Five particles on a line with contact forces, of masses 3, 3, 3, 1 and 1

In the 1D continuum (ħ = 1), five particles with masses 3, 3, 3, 1 and 1 have
H = p₁²/6 + p₂²/6 + p₃²/6 + p₄²/2 + p₅²/2 − 2δ(x₁₂) − 2δ(x₁₃) − δ(x₁₄) − 2δ(x₁₅) − 2δ(x₂₃) − δ(x₂₄) − 2δ(x₂₅) − δ(x₃₄) − 2δ(x₃₅) − 6δ(x₄₅).
E is the bottom of the spectrum at zero total momentum, with no exchange symmetry imposed. Here xᵢⱼ = xᵢ − xⱼ.

Final and intermediate bounds are rounded outwards (lower ones down, upper ones up). Percentage gaps come from the printed bounds.

1. Pairs. If the momentum k is conjugate to a separation x, the lowest level of ak² − gδ(x) is −g²/(4a). A sum of such terms is at least the sum of their minima, and repulsions can be dropped. If each particle splits its kinetic energy equally among its pairs, they get a = 1/12, 1/12, 1/6, 1/6, 1/12, 1/6, 1/6, 1/6, 1/6, 1/4, and E ≥ −(3·4/(1/12) + 3/(1/6) + 3·4/(1/6) + 36/(1/4))/4 = −94.5.

2. Local energy. The kinks of ψ = exp(−(3/4)(4|x₁₂| + 4|x₁₃| + |x₁₄| + 2|x₁₅| + 4|x₂₃| + |x₂₄| + 2|x₂₅| + |x₃₄| + 2|x₃₅| + 4|x₄₅|)) cancel every δ. With the particles in a given order, ψ decays along each gap at a rate that sums the coefficients across it. Let Q = Σ (change of rate at a particle)²/(its mass). With rates in units of 3/4, Hψ/ψ = −(9/32)Q. Up to symmetry the orders are
12345: rates 11, 14, 9, 10; Q = 11²/3 + 3²/3 + 5²/3 + 1² + 10² = 458/3
12354: rates 11, 14, 9, 7; Q = 11²/3 + 3²/3 + 5²/3 + 2² + 7² = 314/3
12435: rates 11, 14, 17, 10; Q = 11²/3 + 3²/3 + 3² + 7²/3 + 10² = 506/3
12453: rates 11, 14, 17, 11; Q = 11²/3 + 3²/3 + 3² + 6² + 11²/3 = 386/3
12534: rates 11, 14, 16, 7; Q = 11²/3 + 3²/3 + 2² + 9²/3 + 7² = 370/3
12543: rates 11, 14, 16, 11; Q = 11²/3 + 3²/3 + 2² + 5² + 11²/3 = 338/3
14235: rates 11, 16, 17, 10; Q = 11²/3 + 5² + 1²/3 + 7²/3 + 10² = 182
14253: rates 11, 16, 17, 11; Q = 11²/3 + 5² + 1²/3 + 6² + 11²/3 = 142
15234: rates 11, 17, 16, 7; Q = 11²/3 + 6² + 1²/3 + 9²/3 + 7² = 458/3
41235: rates 7, 16, 17, 10; Q = 7² + 9²/3 + 1²/3 + 7²/3 + 10² = 578/3
By Barta's inequality the worst order, 41235, gives E ≥ −(9/32)·(578/3) = −867/16 ≥ −54.19.

3. The same ψ as a trial state. An order's weight is its relative multiplicity (1 unless marked) over the product of its rates:
Σ weights = 1/13860 + 1/9702 + 1/26180 + 1/28798 + 1/17248 + 1/27104 + 1/29920 + 1/32912 + 1/20944 + 1/19040 ≤ 0.00050709,
Σ weights·Q = (458/3)/13860 + (314/3)/9702 + (506/3)/26180 + (386/3)/28798 + (370/3)/17248 + (338/3)/27104 + 182/29920 + 142/32912 + (458/3)/20944 + (578/3)/19040 ≥ 0.071826,
so E ≤ −(9/32)·0.071826/0.00050709 ≤ −39.83.

Result: −54.19 ≤ E ≤ −39.83. Relative to the trial state's total binding, 39.83, the gaps are 137% (equal shares) and 36.1% (local energy). Orders equivalent to 41235 hold 10.4% of ψ², and those equivalent to 12354, with the largest weight, hold 20.3%.

The same argument bounds each pair of fragments. Their largest Q add up to one of these values, each shown for one split:
2345 and 1: 6² + 5²/3 + 3²/3 + 8² = 334/3
1235 and 4: 10²/3 + 2²/3 + 6²/3 + 6² = 248/3
1234 and 5: 9²/3 + 1²/3 + 1² + 9²/3 = 166/3
345 and 12: 5² + 1²/3 + 6² + 4²/3 + 4²/3 = 72
235 and 14: 6²/3 + 2²/3 + 4² + 1²/3 + 1² = 92/3
234 and 15: 5²/3 + 5²/3 + 2²/3 + 2² = 22
123 and 45: 8²/3 + 8²/3 + 4² + 4² = 224/3
So the break-up threshold is at least −(9/32)·(334/3) ≥ −31.32, and the cluster is bound by at least 8.51.

Second case. Five particles with masses 3, 3, 1, 1 and 3 have
H = p₁²/6 + p₂²/6 + p₃²/2 + p₄²/2 + p₅²/6 + δ(x₁₂) − δ(x₁₃) − δ(x₁₄) − 2δ(x₁₅) − δ(x₂₃) − δ(x₂₄) − 2δ(x₂₅) − 2δ(x₃₄) − δ(x₃₅) − δ(x₄₅).

1. Pairs. If each particle splits its kinetic energy equally among its attractive pairs, they get a = 13/72, 13/72, 7/72, 13/72, 13/72, 7/72, 1/4, 1/6, 1/6, and E ≥ −(4/(13/72) + 2·4/(7/72) + 4/(1/4) + 2/(1/6))/4 = −3013/91 ≥ −33.11.

2. Local energy. The kinks of ψ = exp(−(1/4)(−6|x₁₂| + 3|x₁₃| + 3|x₁₄| + 12|x₁₅| + 3|x₂₃| + 3|x₂₄| + 12|x₂₅| + 4|x₃₄| + 3|x₃₅| + 3|x₄₅|)) cancel every δ. With rates in units of 1/4, Hψ/ψ = −(1/32)Q. Up to symmetry, with relative multiplicities marked ×, the orders are
12345 (×2): rates 12, 36, 37, 30; Q = 12²/3 + 24²/3 + 1² + 7² + 30²/3 = 590
12354 (×2): rates 12, 36, 37, 13; Q = 12²/3 + 24²/3 + 1² + 24²/3 + 13² = 602
12534 (×2): rates 12, 36, 18, 13; Q = 12²/3 + 24²/3 + 18²/3 + 5² + 13² = 542
13245 (×2): rates 12, 19, 37, 30; Q = 12²/3 + 7² + 18²/3 + 7² + 30²/3 = 554
13254 (×2): rates 12, 19, 37, 13; Q = 12²/3 + 7² + 18²/3 + 24²/3 + 13² = 566
13425 (×2): rates 12, 19, 18, 30; Q = 12²/3 + 7² + 1² + 12²/3 + 30²/3 = 446
13452 (×2): rates 12, 19, 18, 12; Q = 12²/3 + 7² + 1² + 6²/3 + 12²/3 = 158
13524 (×2): rates 12, 19, 19, 13; Q = 12²/3 + 7² + 6²/3 + 13² = 278
13542: rates 12, 19, 19, 12; Q = 12²/3 + 7² + 7² + 12²/3 = 194
15234 (×2): rates 12, 18, 18, 13; Q = 12²/3 + 6²/3 + 5² + 13² = 254
15324 (×2): rates 12, 18, 19, 13; Q = 12²/3 + 6²/3 + 1² + 6²/3 + 13² = 242
31245 (×2): rates 13, 19, 37, 30; Q = 13² + 6²/3 + 18²/3 + 7² + 30²/3 = 638
31254 (×2): rates 13, 19, 37, 13; Q = 13² + 6²/3 + 18²/3 + 24²/3 + 13² = 650
31425 (×2): rates 13, 19, 18, 30; Q = 13² + 6²/3 + 1² + 12²/3 + 30²/3 = 530
31524: rates 13, 19, 19, 13; Q = 13² + 6²/3 + 6²/3 + 13² = 362
34125 (×2): rates 13, 18, 18, 30; Q = 13² + 5² + 12²/3 + 30²/3 = 542
By Barta's inequality the worst order, 31254, gives E ≥ −(1/32)·650 = −325/16 ≥ −20.32.

3. The same ψ as a trial state.
Σ weights = 2/479520 + 2/207792 + 2/101088 + 2/253080 + 2/109668 + 2/123120 + 2/49248 + 2/56316 + 1/51984 + 2/50544 + 2/53352 + 2/274170 + 2/118807 + 2/133380 + 1/61009 + 2/126360 ≤ 0.00031973,
Σ weights·Q = 1180/479520 + 1204/207792 + 1084/101088 + 1108/253080 + 1132/109668 + 892/123120 + 316/49248 + 556/56316 + 194/51984 + 508/50544 + 484/53352 + 1276/274170 + 1300/118807 + 1060/133380 + 362/61009 + 1084/126360 ≥ 0.11812,
so E ≤ −(1/32)·0.11812/0.00031973 ≤ −11.54.

Result: −20.32 ≤ E ≤ −11.54. Relative to the trial state's total binding, 11.54, the gaps are 187% (equal shares) and 76.1% (local energy). Orders equivalent to 31254 hold 5.3% of ψ², and those equivalent to 13452, with the largest weight, hold 12.7%.

The same argument bounds each pair of fragments. Their largest Q (0 for one without attraction) add up to one of these values, each shown for one split:
2345 and 1: 10² + 12²/3 + 12²/3 + 10² = 296
1245 and 3: 9²/3 + 21²/3 + 3² + 27²/3 = 426
1234 and 5: 10² + 6²/3 + 6²/3 + 10² = 224
345 and 12: 7² + 7² = 98
245 and 13: 15²/3 + 15²/3 + 3²/3 + 3² = 162
234 and 15: 7² + 7² + 12²/3 + 12²/3 = 194
125 and 34: 6²/3 + 18²/3 + 24²/3 + 4² + 4² = 344
124 and 35: 3²/3 + 9²/3 + 6² + 3² + 3²/3 = 78
So the break-up threshold is at least −(1/32)·426 ≥ −13.32, which is too low for −11.54 to prove binding.

Third case. Five particles with masses 3, 3, 1, 1 and 3 have
H = p₁²/6 + p₂²/6 + p₃²/2 + p₄²/2 + p₅²/6 − δ(x₁₂) − 2δ(x₁₃) − 2δ(x₁₄) − 2δ(x₁₅) − 2δ(x₂₃) − 2δ(x₂₄) − 2δ(x₂₅) − δ(x₃₄) − δ(x₃₅) − δ(x₄₅).

1. Pairs. If each particle splits its kinetic energy equally among its pairs, they get a = 1/12, 1/6, 1/6, 1/12, 1/6, 1/6, 1/12, 1/4, 1/6, 1/6, and E ≥ −(1/(1/12) + 4·4/(1/6) + 2·4/(1/12) + 1/(1/4) + 2/(1/6))/4 = −55.

2. Local energy. The kinks of ψ = exp(−(1/4)(6|x₁₂| + 6|x₁₃| + 6|x₁₄| + 12|x₁₅| + 6|x₂₃| + 6|x₂₄| + 12|x₂₅| + 2|x₃₄| + 3|x₃₅| + 3|x₄₅|)) cancel every δ. With rates in units of 1/4, Hψ/ψ = −(1/32)Q. Up to symmetry, with relative multiplicities marked ×, the orders are
12345 (×2): rates 30, 48, 41, 30; Q = 30²/3 + 18²/3 + 7² + 11² + 30²/3 = 878
12354 (×2): rates 30, 48, 41, 17; Q = 30²/3 + 18²/3 + 7² + 24²/3 + 17² = 938
12534 (×2): rates 30, 48, 30, 17; Q = 30²/3 + 18²/3 + 18²/3 + 13² + 17² = 974
13245 (×2): rates 30, 35, 41, 30; Q = 30²/3 + 5² + 6²/3 + 11² + 30²/3 = 758
13254 (×2): rates 30, 35, 41, 17; Q = 30²/3 + 5² + 6²/3 + 24²/3 + 17² = 818
13425 (×2): rates 30, 35, 36, 30; Q = 30²/3 + 5² + 1² + 6²/3 + 30²/3 = 638
13452 (×2): rates 30, 35, 36, 30; Q = 30²/3 + 5² + 1² + 6²/3 + 30²/3 = 638
13524 (×2): rates 30, 35, 35, 17; Q = 30²/3 + 5² + 18²/3 + 17² = 722
13542: rates 30, 35, 35, 30; Q = 30²/3 + 5² + 5² + 30²/3 = 650
15234 (×2): rates 30, 36, 30, 17; Q = 30²/3 + 6²/3 + 6²/3 + 13² + 17² = 782
15324 (×2): rates 30, 36, 35, 17; Q = 30²/3 + 6²/3 + 1² + 18²/3 + 17² = 710
31245 (×2): rates 17, 35, 41, 30; Q = 17² + 18²/3 + 6²/3 + 11² + 30²/3 = 830
31254 (×2): rates 17, 35, 41, 17; Q = 17² + 18²/3 + 6²/3 + 24²/3 + 17² = 890
31425 (×2): rates 17, 35, 36, 30; Q = 17² + 18²/3 + 1² + 6²/3 + 30²/3 = 710
31524: rates 17, 35, 35, 17; Q = 17² + 18²/3 + 18²/3 + 17² = 794
34125 (×2): rates 17, 30, 36, 30; Q = 17² + 13² + 6²/3 + 6²/3 + 30²/3 = 782
By Barta's inequality the worst order, 12534, gives E ≥ −(1/32)·974 = −487/16 ≥ −30.44.

3. The same ψ as a trial state.
Σ weights = 2/1771200 + 2/1003680 + 2/734400 + 2/1291500 + 2/731850 + 2/1134000 + 2/1134000 + 2/624750 + 1/1102500 + 2/550800 + 2/642600 + 2/731850 + 2/414715 + 2/642600 + 1/354025 + 2/550800 ≤ 0.000041630,
Σ weights·Q = 1756/1771200 + 1876/1003680 + 1948/734400 + 1516/1291500 + 1636/731850 + 1276/1134000 + 1276/1134000 + 1444/624750 + 650/1102500 + 1564/550800 + 1420/642600 + 1660/731850 + 1780/414715 + 1420/642600 + 794/354025 + 1564/550800 ≥ 0.032975,
so E ≤ −(1/32)·0.032975/0.000041630 ≤ −24.75.

Result: −30.44 ≤ E ≤ −24.75. Relative to the trial state's total binding, 24.75, the gaps are 122% (equal shares) and 23.0% (local energy). Orders equivalent to 12534 hold 6.5% of ψ², and those equivalent to 31254, with the largest weight, hold 11.6%.

The same argument bounds each pair of fragments. Their largest Q add up to one of these values, each shown for one split:
2345 and 1: 24²/3 + 6²/3 + 7² + 11² = 374
1245 and 3: 24²/3 + 12²/3 + 21²/3 + 15² = 612
1234 and 5: 18²/3 + 6²/3 + 10² + 14² = 416
345 and 12: 5² + 5² + 6²/3 + 6²/3 = 74
245 and 13: 18²/3 + 9²/3 + 9² + 6²/3 + 6² = 264
234 and 15: 12²/3 + 4² + 8² + 12²/3 + 12²/3 = 224
125 and 34: 18²/3 + 6²/3 + 24²/3 + 2² + 2² = 320
124 and 35: 12²/3 + 12² + 3² + 3²/3 = 204
So the break-up threshold is at least −(1/32)·612 ≥ −19.13, and the cluster is bound by at least 5.62.